The order of the low levels of He₃H₂⁶⁺ (centred square, R = 0.8 bohr)

Two electrons move in the continuum around fixed nuclei: He(2), H(1), He(3) and H(2) go round a square, at a distance R from He(1) at its centre, where R = 0.8. In atomic units Ĥ = h₁ + h₂ + 1/r₁₂, with h = −∇²/2 − 2/r_He(1) − 2/r_He(2) − 1/r_H(1) − 2/r_He(3) − 1/r_H(2). Energies omit the nuclear repulsion, 2·2/0.8 + 2·4/0.8 + 4·2/1.1314 + 1/1.6 + 4/1.6 ≈ 25.196. The point group is D2h, with He(1) at (0, 0, 0), He(2) at (0.80, 0, 0) and H(1) at (0, 0.80, 0) and the others placed by symmetry. Levels are numbered 1¹Ag, 2¹Ag, … in each sector. How much of their order can be proved?

Bounds are rounded outwards (lower ones down, upper ones up). Gaps come from the printed numbers.

The states of h below −1.45 are counted by the eigenvalues above 1 of its Birman–Schwinger kernel. Expanding that in 1925 Sturmians, with a bound on the rest, shows that eigenvalue number 31 is at most 0.977, so there are only 30: 8×ag + 5×b₃u + 5×b₂u + 5×b₁u + 2×b₁g + 2×b₂g + 2×b₃g + au. Gaussian orbitals |i⟩ approximate those, and 2×b₃u + 2×b₂u + 4×ag + b₁g + b₂g + b₃g + b₁u more allow for correlation. Bounds on their residuals prove h ≥ Σ eᵢ|i⟩⟨i| − 1.45(1 − P), where P projects on all 42. These are the main ones used below, with their radius about the centre of charge, their mean inverse distance from each kind of centre (which shows where they sit) and their e:

orbital | √⟨r²⟩ | ⟨1/r_He(1)⟩ | ⟨1/r_He(2)⟩ | ⟨1/r_H(1)⟩ | e
1ag | 0.660 | 2.35 | 1.33 | 1.19 | −9.262
1b₃u | 0.964 | 1.25 | 1.63 | 0.90 | −6.798
1b₂u | 1.04 | 1.20 | 0.90 | 1.35 | −5.638
1b₁u | 1.12 | 1.13 | 0.89 | 0.87 | −4.886
2ag | 1.2 | 1.40 | 1.29 | 0.84 | −4.763
3ag | 1.4 | 0.96 | 0.84 | 1.01 | −4.065
1b₁g | 1.5 | 0.79 | 0.79 | 0.77 | −3.444
1b₂g | 1.6 | 0.76 | 0.77 | 0.65 | −3.262
4ag | 1.7 | 0.74 | 0.66 | 0.74 | −3.127
1b₃g | 1.7 | 0.72 | 0.63 | 0.72 | −3.055
2b₃u | 2.0 | 0.65 | 0.69 | 0.55 | −3.037

Without repulsion a configuration has its bare energy, the sum of its e. A state with an electron outside P is only known to lie above −9.262 − 1.45 = −10.712, a ceiling on every bound from these orbitals. Bazley's projection restores part of the repulsion: by Cauchy–Schwarz, 1/r₁₂ is at least the operator that is (Q r₁₂ Q)⁻¹ on a set Q of configurations and 0 elsewhere, so that replacement lowers every level. Here Q holds all 1764 products, and the true Ĥ in the same space gives upper bounds (46 s). Each gap is relative to the level's distance below the one-electron ion at −9.260.

level | leading configuration (uncertified) | its bare energy | lower | upper | gap
1¹Ag | (1ag)² 98% | −9.262 − 9.262 = −18.524 | −17.142 | −17.064 | 1.0%
1³B₃u | 1ag 1b₃u over 99% | −9.262 − 6.798 = −16.060 | −15.177 | −15.161 | 0.27%
1¹B₃u | 1ag 1b₃u 98% | −9.262 − 6.798 = −16.060 | −14.772 | −14.691 | 1.5%
1³B₂u | 1ag 1b₂u 99% | −9.262 − 5.638 = −14.900 | −14.014 | −13.994 | 0.42%
1¹B₂u | 1ag 1b₂u 98% | −9.262 − 5.638 = −14.900 | −13.781 | −13.718 | 1.4%
1³B₁u | 1ag 1b₁u 99% | −9.262 − 4.886 = −14.148 | −13.296 | −13.270 | 0.65%
1³Ag | 1ag 2ag 98% | −9.262 − 4.763 = −14.025 | −13.171 | −13.152 | 0.49%
1¹B₁u | 1ag 1b₁u 97% | −9.262 − 4.886 = −14.148 | −13.140 | −13.075 | 1.7%
2¹Ag | 1ag 2ag 75% | −9.262 − 4.763 = −14.025 | −13.051 | −12.997 | 1.4%
2³Ag | 1ag 3ag 98% | −9.262 − 4.065 = −13.327 | −12.576 | −12.554 | 0.67%
3¹Ag | 1ag 3ag 66% | −9.262 − 4.065 = −13.327 | −12.575 | −12.533 | 1.3%
4¹Ag | (1b₃u)² 58% | −6.798 − 6.798 = −13.596 | −12.369 | −12.276 | 3.1%
1¹B₁g | 1ag 1b₁g 87% | −9.262 − 3.444 = −12.706 | −12.020 | −12.002 | 0.66%
1³B₁g | 1ag 1b₁g 97% | −9.262 − 3.444 = −12.706 | −12.005 | −11.986 | 0.70%
1³B₂g | 1ag 1b₂g 98% | −9.262 − 3.262 = −12.524 | −11.851 | −11.830 | 0.82%
1¹B₂g | 1ag 1b₂g 95% | −9.262 − 3.262 = −12.524 | −11.846 | −11.819 | 1.1%
2³B₃u | 1ag 2b₃u 98% | −9.262 − 3.037 = −12.299 | −11.742 | −11.729 | 0.53%
3³Ag | 1ag 4ag 97% | −9.262 − 3.127 = −12.389 | −11.740 | −11.715 | 1.0%
5¹Ag | 1ag 4ag 96% | −9.262 − 3.127 = −12.389 | −11.727 | −11.695 | 1.3%
2¹B₃u | 1ag 2b₃u 96% | −9.262 − 3.037 = −12.299 | −11.702 | −11.673 | 1.2%
1³B₃g | 1ag 1b₃g 98% | −9.262 − 3.055 = −12.317 | −11.683 | −11.660 | 0.96%
1¹B₃g | 1ag 1b₃g 97% | −9.262 − 3.055 = −12.317 | −11.674 | −11.648 | 1.1%

The same calculation puts every other level at −11.610 or above, so exactly 12·1 + 10·3 = 42 states lie lower, counting each level's spin and spatial degeneracy. The proved order is 1¹Ag < 1³B₃u < 1¹B₃u < 1³B₂u < 1¹B₂u < 1³B₁u < 1³Ag < 1¹B₁u < 2¹Ag < {2³Ag, 3¹Ag} < 4¹Ag < {1¹B₁g, 1³B₁g} < {1³B₂g, 1¹B₂g} < {2³B₃u, 3³Ag, 5¹Ag, 2¹B₃u, 1³B₃g, 1¹B₃g}, with chains of overlapping enclosures in braces. Within braces, 2³B₃u lies below 5¹Ag and 2¹B₃u; 3³Ag lies below 2¹B₃u, 1³B₃g and 1¹B₃g; 5¹Ag lies below 1³B₃g and 1¹B₃g. Repulsion puts 3¹Ag below 4¹Ag, although 1ag 3ag starts 0.269 above (1b₃u)².

Separate Temple–Lehmann bounds with correlated Gaussians, listed only where they beat Bazley's and at least halve the gap, narrow 1¹Ag to [−17.070191, −17.070080], 1³B₃u to [−15.1625816, −15.1624821], 1¹B₃u to [−14.698073, −14.697909], 2¹Ag to [−13.019, −13.001] and 4¹Ag to [−12.330, −12.285].

Where one configuration makes up at least half of both a triplet and a singlet of the same symmetry, the best of these enclosures test Hund's rule. The means are those of the pure configuration in each spin:

configuration | levels | ⟨r₁₂⟩ | ⟨1/r₁₂⟩ | singlet − triplet | lower level
1ag 1b₃u | 1³B₃u, 1¹B₃u | 1.25, 0.897 | 0.915, 1.45 | [0.4644091, 0.4646726] | triplet
1ag 1b₂u | 1³B₂u, 1¹B₂u | 1.25, 1.03 | 0.923, 1.25 | [0.213, 0.296] | triplet
1ag 1b₁u | 1³B₁u, 1¹B₁u | 1.29, 1.12 | 0.901, 1.15 | [0.130, 0.221] | triplet
1ag 2ag | 1³Ag, 2¹Ag | 1.29, 1.22 | 0.898, 1.23 | [0.133, 0.170] | triplet
1ag 3ag | 2³Ag, 3¹Ag | 1.47, 1.44 | 0.788, 0.922 | [−0.021, 0.043] | undecided
1ag 1b₁g | 1³B₁g, 1¹B₁g | 1.56, 1.54 | 0.749, 0.809 | [−0.034, 0.003] | undecided
1ag 1b₂g | 1³B₂g, 1¹B₂g | 1.61, 1.60 | 0.723, 0.771 | [−0.016, 0.032] | undecided
1ag 2b₃u | 2³B₃u, 2¹B₃u | 2.02, 2.00 | 0.589, 0.663 | [0.027, 0.069] | triplet
1ag 4ag | 3³Ag, 5¹Ag | 1.67, 1.66 | 0.697, 0.732 | [−0.012, 0.045] | undecided
1ag 1b₃g | 1³B₃g, 1¹B₃g | 1.70, 1.69 | 0.683, 0.713 | [−0.014, 0.035] | undecided